A donor and its image at an impenetrable interface

Let r₁ and r₂ be the distances from z = −2 and z = 2 on the axis. An electron is kept to z > 0, with ψ = 0 on the boundary and H = −½∇² − 0.25/r₁ − 1/r₂ (its own image is neglected), in effective atomic units. Enclose E, the lowest level with L_z = 2, in the 3D continuum.

Bounds are rounded outwards (lower ones down, upper ones up), as are the least and greatest ratios before they are added. Gaps come from the printed numbers.

Removing the wall and merging the charges gives E ≥ −25/288. Dropping the image and moving the wall up to the nucleus instead gives E ≤ −1/32.

With ξ, η = (r₁ ± r₂)/4 and ψ = (x + iy)² f(ξ)g(η), 2r₁r₂(H − ε)ψ/ψ = α(ξ) + β(η), where
  αf = (1 − ξ²)f″ − 6ξf′ − (8εξ² + 5ξ)f,
  βg = (η² − 1)g″ + 6ηg′ + (8εη² − 3η)g.
For positive f and g that vanish at the wall, min α + min β ≥ 0 proves E ≥ ε, and max α + max β ≤ 0 proves E ≤ ε, since (H − ε)ψ/ψ then has one sign (Barta). Write ε = −p²/8. Put t = (ξ − 1)/(ξ + 1) in f and η = 1 − t in g, with derivatives in t from now on. The form f = e^(−pξ)(ξ + 1)^σ u(t), with σ = 2.5/p − 3, keeps α bounded. When a quotient's numerator and denominator are expanded in t^j(1 − t)^(n − j), it is a weighted mean of the ratios of their coefficients.

At p = 0.668:
  27889αu = −(27889t − 55778t² + 27889t³)u″ − (83667 − 88881.408t − 69305t²)u′ − (77345.146864 + 56792t)u,
  u = 5 + 2t,
  α = (−554059.73432 − 260887.477728t + 25026t²)/[27889(5 + 2t)],
  with ratios −554059.73432/139445 ≈ −3.973, −1369006.946368/334668 ≈ −4.091, −789921.212048/195223 ≈ −4.046.
  βg = −(2t − t²)g″ − (6 − 6t)g′ − (3.446224 − 3.892448t + 0.446224t²)g, and a finite β needs g″(1) = 0,
  g = (1 − t)(26 − 7t + 3t² − t³ + t⁴) = 26 − 33t + 10t² − 4t³ + 2t⁴ − t⁵,
  β = (108.398176 − 34.672784t + 50.812368t² − 73.752864t³ + 41.322656t⁴ + 4.338672t⁵ − 0.446224t⁶)/(26 − 7t + 3t² − t³ + t⁴),
  with ratios 108.398176/26 ≈ 4.169, 615.716272/149 ≈ 4.132, 1503.421088/358 ≈ 4.200, 1950.732288/461 ≈ 4.232, 1404.183072/336 ≈ 4.179, 546/132 ≈ 4.136, 96/22 ≈ 4.364.
Since −4.10 + 4.13 > 0, E ≥ −0.05578.

At p = 0.661:
  436921αu = −(436921t − 873842t² + 436921t³)u″ − (1310763 − 1345587.124t − 1120395t²)u′ − (1286087.353759 + 950763t)u,
  u = 9 + 4t,
  α = (−16817838.183831 − 8318867.919036t + 678528t²)/[436921(9 + 4t)],
  with ratios −16817838.183831/3932289 ≈ −4.2769, −41954544.286698/9612262 ≈ −4.3647, −24458178.102867/5679973 ≈ −4.3060.
  βg = −(2t − t²)g″ − (6 − 6t)g′ − (3.436921 − 3.873842t + 0.436921t²)g,
  g = (1 − t)(19 − 5t + t² + 2t³ − 2t⁴ + t⁵) = 19 − 24t + 6t² + t³ − 4t⁴ + 3t⁵ − t⁶,
  β = (78.698501 − 5.212397t − 73.10763t² + 173.184605t³ − 165.815395t⁴ + 53.941553t⁵ + 4.747684t⁶ − 0.436921t⁷)/(19 − 5t + t² + 2t³ − 2t⁴ + t⁵),
  with ratios 78.698501/19 ≈ 4.1420, 545.67711/128 ≈ 4.2631, 1548.286509/370 ≈ 4.1846, 2483.908035/597 ≈ 4.1606, 2446.04632/581 ≈ 4.2101, 1439.009264/341 ≈ 4.2200, 462/112 ≈ 4.1250, 66/16 ≈ 4.1250.
Since −4.276 + 4.264 < 0, E ≤ −0.05461.

Polynomials fitted to flatten α and β do better, and are checked exactly. Numerical solutions guide the fits and each ε. The ranges are taken at ε ≈ E, and gaps are relative to the free level's binding 1/18 for charge 1.
degree | range of α | range of β | lower | upper | relative gap | seconds
2 | 0.0010 | 3.4 | −0.065 | −0.047 | 0.32 | 0.1
3 | 4.9e-6 | 0.67 | −0.0557 | −0.0526 | 0.056 | 0.1
4 | 1.9e-7 | 0.23 | −0.0557 | −0.0546 | 0.020 | 0.1
6 | 9.5e-10 | 0.013 | −0.055228 | −0.055169 | 0.0011 | 0.1
8 | 1.4e-11 | 6.6e-4 | −0.0552013 | −0.0551983 | 5.4e-5 | 0.2
11 | 6.9e-14 | 6.4e-6 | −0.055199816 | −0.055199787 | 5.2e-7 | 0.2
α and β approach the separation constants −4.189 and 4.189 (uncertified).

Varying the nucleus's z:
nucleus's z | lower | upper
1.4 | −0.053183 | −0.053182
1.8 | −0.054525 | −0.054524
2 | −0.055200 | −0.055199
2.8 | −0.057855 | −0.057854